The quadrupole moment Θ_zz of quartet CoO from energy bounds alone

CoO has a bond of 1.62 Å, with z pointing from Co to O. Ĥ is the Coulomb Hamiltonian of 15 electrons (20 more are frozen) in 10 orbitals: 7σ² 1δ³ 8σ² 3π⁴ 9σ² 4π² of Hartree–Fock (ROHF) in def2-TZVP, and the virtual combination closest to the MINAO space. Its rounded integrals define a finite-basis problem, not the continuum one. Energies are in mEh, with totals counted from E(ROHF) = −1456.151 Eh. The spin-averaged Fock levels are 7σ −1137 (89% on O), 1δ −659/−224, 8σ −638 (86% on Co), 3π −415 (92% on O), 9σ −341 (65% on O), 4π −203 (94% on Co) and 10σ 84 (69% on Co). Percentages are uncertified weights of orbitals on atoms and, below, of vectors in excitations i → a of the ROHF determinant (only the largest are listed).

ψ is the lowest of 432 ⁴A₁ states (in C₂v), and A is the quadrupole moment Θ_zz, ½Σq(3z² − r²) over all charges q, about the centre of nuclear charge (in ea₀²). Operators are projected on these states. Enclose ⟨A⟩ in ψ from the concavity of the lowest energy of Ĥ + λA, using a sharp floor under the second level and these trial states, found anew at each λ in fixed orbitals: configuration interaction truncated by excitation rank. Bounds are rounded outwards. Widths are taken from the printed bounds; other table entries, intermediate steps and diagnostics use unrounded values.

As exceptions, the worked example's bounds on ⟨A⟩, its δ, each λ* and ratios quoted in the text come from the printed numbers. The Ritz bound U is rounded up, and Temple's L down.

Shell by shell, ROHF gives 37.756 (nuclei and frozen electrons) − 2×4.676 (7σ) − 3×0.110 (1δ) − 2×1.833 (8σ) − 4×4.079 (3π) − 2×3.996 (9σ) − 2×1.016 (4π) ≈ −1.93. A's spectrum lies between A₋ = −10.5 and A₊ = 20.8. With ψ as a trial state, the lowest ⁴A₁ level of Ĥ + λ(A + 1.9) obeys E₀(λ) ≤ E₀(0) + λ(⟨A⟩ + 1.9). So ⟨A⟩ is enclosed by a Ritz bound U ≥ E₀(0) and Temple's L = E − σ²/(β − E) ≤ E₀(±λ), where E and σ are a trial state's mean energy and spread. β is the second level (at λ = 0, 47% 8σ 3π → 4π 10σ) rounded down, and is proved by an untimed Cholesky factorization after lifting the lowest state. λ is in mEh per ea₀².

CISDT (288 functions) has U = −62.77. At λ = 10, L = −56.881 − 16.489²/(13 + 56.881) ≈ −60.78, so ⟨A⟩ ≥ −1.9 + (−60.78 + 62.77)/10 ≈ −1.8. At λ = −10, L = −76.997 − 21.684²/(25 + 76.997) ≈ −81.61, so ⟨A⟩ ≤ −1.9 + (−62.77 + 81.61)/10 ≈ 0.0.
λ | E | σ | β | L | ⟨A⟩
−50 | −220.96 | 43.4 | −83 | −234.59 | ≤ 1.6
−20 | −99.73 | 29.0 | 14 | −107.12 | ≤ 0.4
−10 | −77.00 | 21.7 | 25 | −81.61 | ≤ 0.0
−5 | −68.84 | 18.6 | 25 | −72.54 | ≤ 0.1
−2 | −64.95 | 17.2 | 24 | −68.28 | ≤ 0.9
0 | −62.78 | 16.5 | 23 | −65.96 | –
2 | −60.93 | 16.1 | 21 | −64.08 | ≥ −2.6
5 | −58.78 | 15.8 | 18 | −62.05 | ≥ −1.8
10 | −56.88 | 16.5 | 13 | −60.78 | ≥ −1.8
20 | −59.75 | 19.7 | 2 | −66.06 | ≥ −2.1
50 | −137.52 | 22.0 | −44 | −142.68 | ≥ −3.5

Summed over excited states, the uncertified curvature −E₀″(0) is χ = 2×2.31²/224 (62% 9σ → 10σ) + 2×1.26²/418 (12% 3π → 4π) + 2×0.986²/430 (20% 8σ 3π 9σ → 4π 10σ²) + 2×0.877²/470 (15% 3π 9σ → 4π 10σ) + … ≈ 0.0843. If the uncertainty δ = U − L(0) = 3.19 and χ stayed constant, ±λ would give a width of 2δ/λ + χλ, which is least, 1.5, at λ* = √(6.38/0.0843) ≈ 8.7. Of the actual 1.8, rounding aside, about 50% comes from curvature, 46% from the errors of L and the rest from the error of U.

For each trial space, trying round λ in a range set by λ*, the excitation gap and A's spread, and with the width in units of 1.04, the distance from ROHF's −1.93 to the uncertified true −0.89:
trial | dimension | ms each | δ | λ* | best λ tried | lower | upper | width
ROHF | 1 | <0.1 | 1400 | 180 | ±10 | A₋ | A₊ | 30
CIS | 19 | 0.3 | 1300 | 180 | ±50 | −8 | 9 | 16
CISD | 100 | 0.7 | 75 | 42 | 50, −20 | −4.0 | 1.5 | 5.3
CISDT | 288 | 4 | 3.2 | 8.7 | ±10 | −1.8 | 0.0 | 1.7
CISDTQ | 420 | 10 | 0.0014 | 0.18 | ±0.2 | −0.905 | −0.873 | 0.031

From CISDT to CISDTQ, δ shrinks 2300-fold and the width 56-fold. The ROHF value, −1.9303, is first excluded by CISDT, and CISDTQ proves that correlation in this space raises ⟨A⟩ by 1.025 to 1.058 ea₀². ⟨A⟩ is negative, as CISDTQ is the first to prove. Of the uncertified shift, 1.04, changes of occupation (chiefly 8σ −0.152, 3π −0.189, 9σ −0.091, 4π +0.189 and 10σ +0.251) supply 0.48. The other 0.56 is off-diagonal, A_pq times the density matrix, with its largest terms from 3π–4π (4×1.01×0.154 ≈ 0.62), 9σ–10σ (2×3.07×0.0406 ≈ 0.25) and 8σ–10σ (2×0.436×(−0.258) ≈ −0.22).

Varying Co–O, with new orbitals but λ kept near its best value above, CISDTQ gives:
Co–O | ROHF value | β − U | δ | λ | lower | upper
1.40 Å | −0.52 | 135 | 0.00034 | ±0.1 | 0.019 | 0.031
1.62 Å | −1.93 | 86 | 0.0014 | ±0.2 | −0.905 | −0.873
1.80 Å | −2.53 | 53 | 0.0024 | ±0.2 | −1.895 | −1.848
1.90 Å | −2.61 | 41 | 0.0031 | ±0.2 | −2.528 | −2.471

So ⟨A⟩ falls at each step from 1.40 Å to 1.90 Å, and it has opposite signs at 1.40 Å and 1.62 Å.